Choosing N-representability conditions beyond P, Q and G: 7 electrons in 7 orbitals of the radical [CH]=[Si]1C=NC1

The radical C₃H₄NSi (SMILES [CH]=[Si]1C=NC1, with its heavy atoms numbered from the left). Bond lengths in Å: C1–Si 1.76; Si–C3 1.92; C3–N 1.27. We keep 7 electrons in 7 delocalized ROHF/6-31G orbitals of the doublet, named by their main parts, and freeze the other 36. Filled in the mean field: 1 = σ(Si–C3), 2 = π(C3–N), 3 = π(C1–Si). Half filled: 4 = sp(C1). Empty: 5 = π*(C1–Si) − π*(C3–N), 6 = π*(C1–Si) + π*(C3–N), 7 = σ*(Si–C3).

H = Σ h_pq E_pq + ½ Σ (pq|rs)(E_pq E_rs − δ_qr E_ps), where E_pq = a_p†a_q + b_p†b_q, and a and b annihilate up and down electrons. Our bounds are for this finite model, defined by these rounded integrals, with h_pq = h_qp, (pq|rs) = (qp|rs) = (rs|pq) and all others zero. Repulsion integrals under 15 were replaced by their mean field. All energies are in millihartree.
h11 = −2607, h22 = −2132, h33 = −1892, h44 = −1893, h55 = −1783, h66 = −1829, h77 = −1821, h14 = 14, h17 = 130, h23 = −16, h25 = 54, h26 = −136, h34 = −27, h35 = −22, h36 = 6, h37 = 34, h45 = 15, h46 = −4, h47 = −24, h56 = 77
(11|11) = 594, (11|22) = 368, (11|33) = 235, (11|44) = 208, (11|55) = 286, (11|66) = 392, (11|77) = 450, (22|22) = 458, (22|33) = 182, (22|44) = 153, (22|55) = 250, (22|66) = 433, (22|77) = 300, (33|33) = 379, (33|44) = 381, (33|55) = 328, (33|66) = 210, (33|77) = 265, (44|44) = 532, (44|55) = 324, (44|66) = 184, (44|77) = 251, (55|55) = 325, (55|66) = 268, (55|77) = 291, (66|66) = 439, (66|77) = 328, (77|77) = 404
(12|12) = 25, (15|15) = 17, (16|16) = 23, (17|17) = 99, (23|23) = 20, (25|25) = 39, (26|26) = 119, (34|34) = 25, (35|35) = 97, (36|36) = 23, (45|45) = 18, (47|47) = 21, (56|56) = 76, (67|67) = 15
(11|14) = −20, (11|17) = −81, (11|25) = −45, (11|26) = 86, (11|35) = −43, (11|36) = −26, (11|37) = −17, (11|47) = 23, (11|56) = −43, (22|17) = −69, (22|23) = −56, (22|25) = 34, (22|26) = −16, (22|35) = −46, (22|47) = 15, (22|56) = −110, (33|17) = 31, (33|23) = 35, (33|35) = 73, (33|36) = 15, (33|47) = −26, (33|56) = 66, (44|17) = 28, (44|23) = 37, (44|34) = 27, (44|35) = 112, (44|36) = 31, (44|45) = −29, (44|47) = −63, (44|56) = 74, (55|17) = 18, (55|35) = 27, (55|56) = 31, (66|17) = −77, (66|23) = −44, (66|25) = 17, (66|26) = 15, (66|35) = −36, (66|56) = −93, (77|17) = −31, (77|25) = −34, (77|26) = 55, (77|35) = −28, (77|36) = −23, (77|47) = 17
(12|15) = −18, (12|16) = 20, (12|67) = −16, (16|67) = −15, (17|23) = 20, (17|26) = −43, (17|56) = 46, (23|25) = −16, (23|35) = 16, (23|56) = 37, (25|26) = −57, (25|36) = 22, (25|56) = −25, (26|35) = 18, (26|36) = −23, (26|56) = 15, (34|35) = 15, (35|36) = 33, (35|47) = −31, (35|56) = 29

How cheaply can we bound the energy E of the lowest doublet to within 2? The variational 2-RDM (two-electron reduced density matrix) lower bound, or bootstrap, is a semidefinite program. Its unknowns are the one- and two-body moments (expectation values), and it minimizes ⟨H⟩ under conditions that the true state meets. The moments that it finds, the minimizer, need not be those of any state. They can be taken real, and averaged over spin rotations. For an open shell, averaging over rotations makes the program smaller but the bound weaker. We start with the sum rules ⟨N⟩ = 7, ⟨E_pq N⟩ = 7⟨E_pq⟩ and ⟨S²⟩ = ¾, and with ⟨O†O⟩ ≥ 0 for every O that removes two electrons (the P condition), adds two (Q) or moves one (G). At each step we try further conditions, going on to larger ones, up to a limit, if none gains much. We shortlist them by their results, and from that list keep the cheapest that meets the target, or else the cheapest that gains at least three quarters as much as the best.

For orbital 1, say, α1 = a1†a1, β1 = b1†b1, α1′ = 1 − α1, n1 = E11, m1 = 2 − n1, q1 = n1 − 1, S1 is its spin, and s1 and d1 project on single and double occupation. A configuration lists the number of electrons in each orbital. The upper bound comes from a truncated configuration-interaction (CI) trial state, here multireference CISD (up to two electrons moved from 2221000 or 2201200), at −9289.42. Its main configurations, with their weights rounded down, are 2221000 88.8%, 2201200 4.5%, 2021020 1.7%, 2021110 1.2%, 2111110 0.73%, 2201110 0.54%. We build several such states with the help of full CI, which is affordable here, and pick one with a small error. Full CI also guides the search, by showing how much is left to gain. Numbers are computed in floating point unless they are called proved. Proved bounds are rounded outwards. Unproved energies and gains can be off by 1 in their last digit, as we round them so that they add up. Working uses the printed numbers, an expectation value given without working uses the unrounded moments, and a 0 may be a small number rounded.

Step 1. P, Q and G give −9307.25, which leaves a gap of 17.83. We show a few of the moments, rounded, in units of 10⁻³. We mostly pick ones that differ a lot from the trial state's, or that a test below depends on.
moment | meaning | trial state | minimizer
d7 | σ*(Si–C3) doubly occupied | 4 | 11
m3 | holes in π(C1–Si) | 128 | 186
s4 | sp(C1) singly occupied | 994 | 959
S3·S4 | spin correlation of π(C1–Si) and sp(C1) | 0 | 28
S4·S7 | spin correlation of sp(C1) and σ*(Si–C3) | 0 | −21
E71² | a pair from σ(Si–C3) to σ*(Si–C3) | −128 | −196
E53E74 | electrons from π(C1–Si) to orbital 5 and from sp(C1) to σ*(Si–C3) | 51 | 181
Against the trial state, the minimizer changes the terms of H that move no electrons by +28.3. Among the others, it saves most on moving two electrons from π(C1–Si) and sp(C1) to orbital 5 and σ*(Si–C3) (−8.1), then a pair from σ(Si–C3) to σ*(Si–C3) (−6.7), then an electron from sp(C1) to σ*(Si–C3) (−5.2).

Erdahl's T1 condition is ⟨O†O + OO†⟩ ≥ 0 for any sum O of products of three annihilators. The three-body terms cancel. T2 is like T1, but for products of a creator followed by two annihilators. The negative eigenvalues of the whole T1 matrix, over spin orbitals, add up to −655 in those units, with most weight on products of the orbitals 345 (11%), 167 (7%), 147 (6%) and 157 (6%). Those of T2 add up to −2706, led by 5†35 (2%), 5†26 (2%), 3†34 (2%) and 7†47 (2%).

To find the numbered tests, we scan thousands of simple inequalities at the minimizer, and pick a few that it breaks, favouring short ones with a large estimated gain.

(1) An odd number of electrons in sp(C1) leaves a net spin. With Y = q4 and T = S4 + 2 S7, Y + 2Tz is odd, so its square is at least 1, and averaging over rotations gives 3Y² + 4T² ≥ 3.
⟨Y²⟩ = ⟨1 − s4⟩ = 1000 − 959 = 41
⟨T²⟩ = ⟨¾ s4 + 3 s7 + 4 S4·S7⟩ = ¾(959) + 3(9) + 4(−21) ≈ 662
⟨3Y² + 4T² − 3⟩ = 3(41) + 4(662) − 3000 = −229, which is impossible. The trial state gives 61.

(2) While σ*(Si–C3) holds one electron, the other orbitals have spin 0 or 1, to make ½ in all. Then S7·S = ½(S² + S7² − (S − S7)²) is ¾ or −¼. So S7·S ≥ −¼ s7.
⟨S7·S⟩ = ⟨¾ s7 + S1·S7 + S2·S7 + S3·S7 + S4·S7 + S5·S7 + S6·S7⟩ = ¾(9) + (−5) + 2 + (−2) + (−21) + (−2) + 0 = −21.25
⟨¼ s7 + S7·S⟩ = ¼(9) + (−21.25) = −19, which is impossible. The trial state gives 2.7.

Braces limit O to some orbitals. Three sets in braces give the orbitals for each of O's three factors. Doublet or quartet limits O to that spin. We can ask that a few orbitals have a positive reduced density matrix, with only the electron numbers and spins that the other orbitals can complete. Its higher moments are new unknowns, shared with any other condition on those orbitals.
A condition's cost is its number of Lagrange multipliers: one for an equation or inequality, and r(r + 1)/2 for each spin block with r rows, which makes 3724 for P, Q and G. Its least eigenvalue is that of its matrix at the current minimizer, in the moments' units, with a row for each distinct product of operators. Its gain is the rise in the bound when we add it and solve again. A density matrix has a row for each allowed state. Higher moments are chosen to make the least eigenvalue as large as possible, even where kept conditions share them.
To search for good orbitals for a type of condition, we estimate the gains of many choices, solve with up to three of the most promising, and list the best. Other candidates may just take the orbitals of a numbered test. In all we solve with 14 conditions, and list 7.
condition | cost | least eigenvalue | gain
(2) alone | 1 | – | 0.85
density matrix of {4,7} | 15 | −2.3 | 0.90
(1) for every choice of orbitals | 42 | – | 0.92
quartet T2 on {2,3,5,6} | 300 | −9.6 | 1.87
quartet T2 on {1,4,5,7} | 300 | −11 | 1.94
T1 on {3,7}{4,5,6}{1,4,5,6} | 543 | −33 | 3.19
T1 on {2,3,4,5,6} | 875 | −33 | 5.09
We keep T1 on {2,3,4,5,6}, and the gap falls to 12.74.

Step 2. The unit is now 10⁻⁴.
moment | meaning | trial state | minimizer
d7 | σ*(Si–C3) doubly occupied | 44 | 103
q4 | excess electrons in sp(C1) | 19 | 299
S1·S4 | spin correlation of σ(Si–C3) and sp(C1) | 0 | 63
S4·S7 | spin correlation of sp(C1) and σ*(Si–C3) | 0 | −188
E53E74 | electrons from π(C1–Si) to orbital 5 and from sp(C1) to σ*(Si–C3) | 510 | 1714

The negative eigenvalues of T1 add up to −3653, led by 167 (12%), 157 (10%), 147 (9%) and 126 (6%). Those of T2 add up to −15947, led by 4†17 (3%), 7†47 (3%), 3†17 (3%) and 2†16 (3%).

(3) W = 2 S4·S7 + S5·S7 vanishes unless σ*(Si–C3) has an unpaired electron. If only orbital 4 has one too, W ≥ −3/2, and if only 5 has, W ≥ −¾. If both have, W is ¾ in the quartet and −¾ ± ½√3 in the doublets. So, rounding down, W ≥ −(13/8) s7.
⟨(13/8) s7 + 2 S4·S7 + S5·S7⟩ = (13/8)(77) + 2(−188) + (−20) ≈ −271, which is impossible. The trial state gives 83. Mixing in 271/354 ≈ 77% of the trial state would repair it, so alone it can close at most that much of the gap.

(4) The spin of sp(C1) can couple to σ(Si–C3) only while that holds one electron, and S1·S4 is −¾ in a singlet and ¼ in a triplet. So S1·S4 ≤ ¼ s1.
⟨¼ s1 − S1·S4⟩ = ¼(51) − 63 ≈ −50, which is impossible. The trial state gives 8.8. So alone it can close at most 50/58.8 ≈ 85% of the gap.

We solve with 17 conditions, and list 9.
condition | cost | least eigenvalue | gain
(4) alone | 1 | – | 0.14
(3) alone | 1 | – | 0.59
(4) for every choice of orbitals | 42 | – | 0.15
density matrix of {1,4,7} | 105 | −6.6 | 1.96
(3) for every choice of orbitals | 210 | – | 0.87
T1 on {1}{4,7}{2,3,5,6,7} | 235 | −92 | 2.54
quartet T2 on {1,2,4,7} | 300 | −93 | 1.25
quartet T2 on {1,3,5,7}†{1,4,6,7}{2,4,6,7} | 820 | −95 | 1.45
T1 on {1,3,4,5,7} | 875 | −89 | 2.35
We keep the density matrix of {1,4,7}, and the gap falls to 10.78.

Step 3.
moment | meaning | trial state | minimizer
q4 | excess electrons in sp(C1) | 19 | 175
m1m2 | holes in σ(Si–C3) times holes in π(C3–N) | 31 | 297
m1n6 | holes in σ(Si–C3) times electrons in orbital 6 | 38 | 394
m1n7 | holes in σ(Si–C3) times electrons in σ*(Si–C3) | 209 | 468
E53E74 | electrons from π(C1–Si) to orbital 5 and from sp(C1) to σ*(Si–C3) | 510 | 1441

The negative eigenvalues of T1 add up to −2894, led by 157 (9%), 167 (8%), 126 (8%) and 137 (7%). Those of T2 add up to −12837, led by 2†16 (3%), 3†17 (3%), 2†17 (2%) and 5†17 (2%).

(5) This tests the amplitude for moving an electron from π(C3–N) to orbital 5 with the T2 operators u = E27a1, v = E51a7, w = E21a7 and x = E75a7, writing (u,v) for ⟨u†v + vu†⟩.
(u,u) = ⟨m1 − ½ m1m2 − ½ m1n7 + ½ m2n7 − 2 S2·S7⟩ = 295 − ½(297) − ½(468) + ½(226) − 2(26) = −26.5, which is already impossible
(v,v) = ⟨n7 + ½ m1n5 − ½ m1n7 − ½ n5n7 − 2 S1·S5⟩ = 276 + ½(306) − ½(468) − ½(290) − 2(5) = 40
(w,w) = ⟨m1 − ½ m1m2 − ½ m1n7 + ½ m2n7 − 2 S1·S2⟩ = 295 − ½(297) − ½(468) + ½(226) − 2(−16) = 57.5
(x,x) = ⟨n7 − d7 − 2 S5·S7⟩ = 276 − 90 − 2(−12) = 210
(u,v) = ⟨−½ E51E12 − ½ E72E57⟩ = −½(89) − ½(−21) = −34
(u,w) = ⟨−½ m1 + ¼ m1m2 + ¼ m1n7 − ¼ m2n7 + S1·S2 − S1·S7 + S2·S7⟩ = −½(295) + ¼(297) + ¼(468) − ¼(226) + (−16) − (−36) + 26 ≈ 33
(u,x) = ⟨−½ E12E75⟩ = −½(11) = −5.5
(v,w) = ⟨−½ E52n7 + E51E12⟩ = −½(12) + 89 = 83
(v,x) = ⟨E51E57⟩ = −47
(w,x) = ⟨E12E75⟩ = 11
For O = 3u + 3v − 2w + x, (O,O) = 9(−26.5) + 9(40) + 4(57.5) + 210 + 18(−34) − 12(33) + 6(−5.5) − 12(83) + 6(−47) − 4(11) = −1801.5, which is impossible. The trial state gives 498. So alone it can close at most 1801.5/2299.5 ≈ 78% of the gap.

(6) This tests the amplitude for moving two electrons from π(C1–Si) and sp(C1) to orbital 5 and σ*(Si–C3) with the T1 operators u = a1b5a7, v = a1b6a7 and w = a1b3a4.
(u,u) = ⟨α1β5α7 + α1′β5′α7′⟩ = ⟨½ m1 − ¼ m1n5 − ¼ m1n7 + ¼ n5n7 − ⅓ S1·S5 + ⅓ S1·S7 − ⅓ S5·S7⟩ = ½(295) − ¼(306) − ¼(468) + ¼(290) − ⅓(5) + ⅓(−36) − ⅓(−12) ≈ 16.8
(v,v) = ⟨α1β6α7 + α1′β6′α7′⟩ = ⟨½ m1 − ¼ m1n6 − ¼ m1n7 + ¼ n6n7 − ⅓ S1·S6 + ⅓ S1·S7 − ⅓ S6·S7⟩ = ½(295) − ¼(394) − ¼(468) + ¼(299) − ⅓(16) + ⅓(−36) − ⅓(−11) ≈ −6.9, which is already impossible
(w,w) = ⟨α1β3α4 + α1′β3′α4′⟩ = ⟨½ − ¼ m1 − ¼ m3 + ½ q4 + ¼ m1m3 − ¼ m1q4 − ¼ m3q4 − ⅓ S1·S3 + ⅓ S1·S4 − ⅓ S3·S4⟩ = 5000 − ¼(295) − ¼(1544) + ½(175) + ¼(334) − ¼(−12) − ¼(232) − ⅓(10) + ⅓(12) − ⅓(18) ≈ 4651
(u,v) = ⟨−b6†b5α1′ + b6†b5α7⟩ = ⟨−⅓ E65m1 + ⅓ E65n7 + ⅙ E61E15 + ⅙ E75E67⟩ = −⅓(−118) + ⅓(−102) + ⅙(−68) + ⅙(45) = 1.5
(u,w) = ⟨a7†b5†b3a4⟩ = ⟨⅓ E53E74 + ⅙ E73E54⟩ = ⅓(1441) + ⅙(−588) ≈ 382
(v,w) = ⟨a7†b6†b3a4⟩ = ⟨⅓ E63E74 + ⅙ E73E64⟩ = ⅓(−638) + ⅙(83) ≈ −199
For O = 9u − 9v − w, (O,O) = 81(16.8) + 81(−6.9) + 4651 − 162(1.5) − 18(382) + 18(−199) ≈ −5248, which is impossible. The trial state gives 3314. So alone it can close at most 5248/8562 ≈ 61% of the gap.

T2′ extends T2 by letting each of its two squares add its own single annihilators, on any of the same orbitals, to O.
We solve with 29 conditions, and list 12. From a long list like this one we also drop some at random, but never the best of all.
condition | cost | least eigenvalue | gain
(6) alone | 1 | – | 0.07
(5) alone | 1 | – | 0.07
(6) with any coefficients | 6 | −33 | 0.07
T1 on {1,2,6,7} | 220 | −36 | 0.32
T1 on {1}{4,7}{2,3,5,6,7} | 235 | −72 | 1.17
quartet T2 on {1,2,3,5,6,7}†{1,6,7}{2,6,7} | 666 | −47 | 0.47
T1 on {1,2,5,6,7} | 875 | −55 | 0.99
T1 on {1,2}{2,6,7}{1,3,5,6,7} | 925 | −90 | 1.39
quartet T2 on {1,2,3,5,6,7}†{1,5,6,7}{2,5,6,7} | 1830 | −58 | 0.99
T1 on {1,2,3,5,6,7} | 2695 | −105 | 2.19
T2′ on {1,2,3,5,6,7}†{2,6,7}{1,2,6,7} | 5919 | −70 | 1.07
all of T1 | 6958 | −117 | 4.52
We keep all of T1, and the gap falls to 6.26.

Step 4.
moment | meaning | trial state | minimizer
m3 | holes in π(C1–Si) | 1283 | 1541
q4 | excess electrons in sp(C1) | 19 | 198
s4 | sp(C1) singly occupied | 9940 | 9778
E71² | a pair from σ(Si–C3) to σ*(Si–C3) | −1284 | −1584
E53E74 | electrons from π(C1–Si) to orbital 5 and from sp(C1) to σ*(Si–C3) | 510 | 1113
Against the trial state, the minimizer changes the terms of H that move no electrons by +12.1. Among the others, it saves most on moving two electrons from π(C1–Si) and sp(C1) to orbital 5 and σ*(Si–C3) (−3.7), then a pair from σ(Si–C3) to σ*(Si–C3) (−3.0), then two electrons from π(C3–N) and π(C1–Si) to orbitals 5 and 6 (−1.4).

The whole T1 matrix has hardly any negative part. The negative eigenvalues of T2 add up to −1865, led by 5†35 (4%), 6†26 (4%), 6†56 (4%) and 7†37 (4%).

Three-positivity is ⟨O†O⟩ ≥ 0 for every O with terms of degree one and three, with the three-body moments as new unknowns.
We solve with 10 conditions, and list 8.
condition | cost | least eigenvalue | gain
density matrix of {3,4,5,7} | 943 | −0.94 | 0.96
quartet T2 on {2,5,6,7}†{1,3,5,6,7}{2,3,5,6,7} | 1830 | −15 | 0.09
density matrices of {2,3,5,6} and {3,4,5,7} | 1886 | −0.94 | 1.52
T1 on {1,2,3,5,6,7} | 2695 | 0.38 | 0.00
three-positivity on {3,4,5,7} | 5732 | −20 | 0.71
T2′ on {4,5,6,7}†{1,2,3}{1,2,3,4,5,6} | 8679 | −45 | 1.23
quartet T2 | 10878 | −20 | 0.61
T2 on {1,2,3,4,5,6,7}†{2,3,5,6,7}{2,3,4,5,6,7} | 35700 | −62 | 1.29
The last addition has cut the gain of T1 on {1,2,3,5,6,7} from 2.19 to 0.00. We keep the density matrices of {2,3,5,6} and {3,4,5,7}, and the gap falls to 4.74.

Step 5.
moment | meaning | trial state | minimizer
s4 | sp(C1) singly occupied | 9940 | 9835
m1m3 | holes in σ(Si–C3) times holes in π(C1–Si) | 13 | 144
S2·S4 | spin correlation of π(C3–N) and sp(C1) | −3 | 6
S4·S5 | spin correlation of sp(C1) and orbital 5 | 5 | 20
E71² | a pair from σ(Si–C3) to σ*(Si–C3) | −1284 | −1502

The negative eigenvalues of T2 add up to −1094, led by 3†17 (5%), 5†17 (4%), 5†35 (4%) and 4†17 (4%).

(7) While sp(C1) holds one electron, the other orbitals have spin 0 or 1, to make ½ in all. Then S4·S = ½(S² + S4² − (S − S4)²) is ¾ or −¼. So S4·S ≤ ¾ s4.
⟨S4·S⟩ = ⟨¾ s4 + S1·S4 + S2·S4 + S3·S4 + S4·S5 + S4·S6 + S4·S7⟩ = ¾(9835) + 3 + 6 + 11 + 20 + (−6) + (−6) ≈ 7404
⟨¾ s4 − S4·S⟩ = ¾(9835) − 7404 = −27.75, which is impossible. The trial state gives 0.5.

We solve with 6 conditions, and list 5.
condition | cost | least eigenvalue | gain
(7) alone | 1 | – | 0.09
density matrix of {1,3,5,7} | 943 | −0.08 | 0.12
quartet T2 | 10878 | −11 | 0.31
T2 on {1,2,3,4,5,6,7}†{2,3,5,6,7}{2,3,4,5,6,7} | 35700 | −34 | 0.44
all of T2 | 69874 | −45 | 1.70
We keep all of T2, and the gap falls to 3.04.

We stop here, as the conditions have grown too costly.

These five additions cost 79698, and fall short of the target. Leaving out each addition in turn would lose 0.00, 0.00, 0.03, 0.27 and 1.70. For comparison, P, Q and G would leave 6.27 with all of T1 at a cost of 6958, or 2.17 with all of T2′ at a cost of 74781.

For the member of the multiplet with Sz = S, which S₊ annihilates, instead of the average over rotations, P, Q and G alone would cost 10675 and leave an energy gap of 10.62.

For the conditions that we kept, the Lagrange multipliers write H as a constant plus terms with nonnegative expectation values (a sum-of-squares certificate, too long to print). Rounding them and the trial state, checking in exact arithmetic and rounding the result outwards proves −9292.46 ≤ E ≤ −9289.42.
Evaluating the certificate in the trial state shows where the remaining gap is, rounded so as to add up: 0.10 in P, 0.12 in Q, 0.88 in G, 0.03 in the density matrix of {1,4,7}, 0.21 in all of T1, 0.27 in the density matrices of {2,3,5,6} and {3,4,5,7} and 1.43 in all of T2. The other condition has under 0.01. Full CI gives −9290.80, so 1.38 of the gap is the trial state's own error.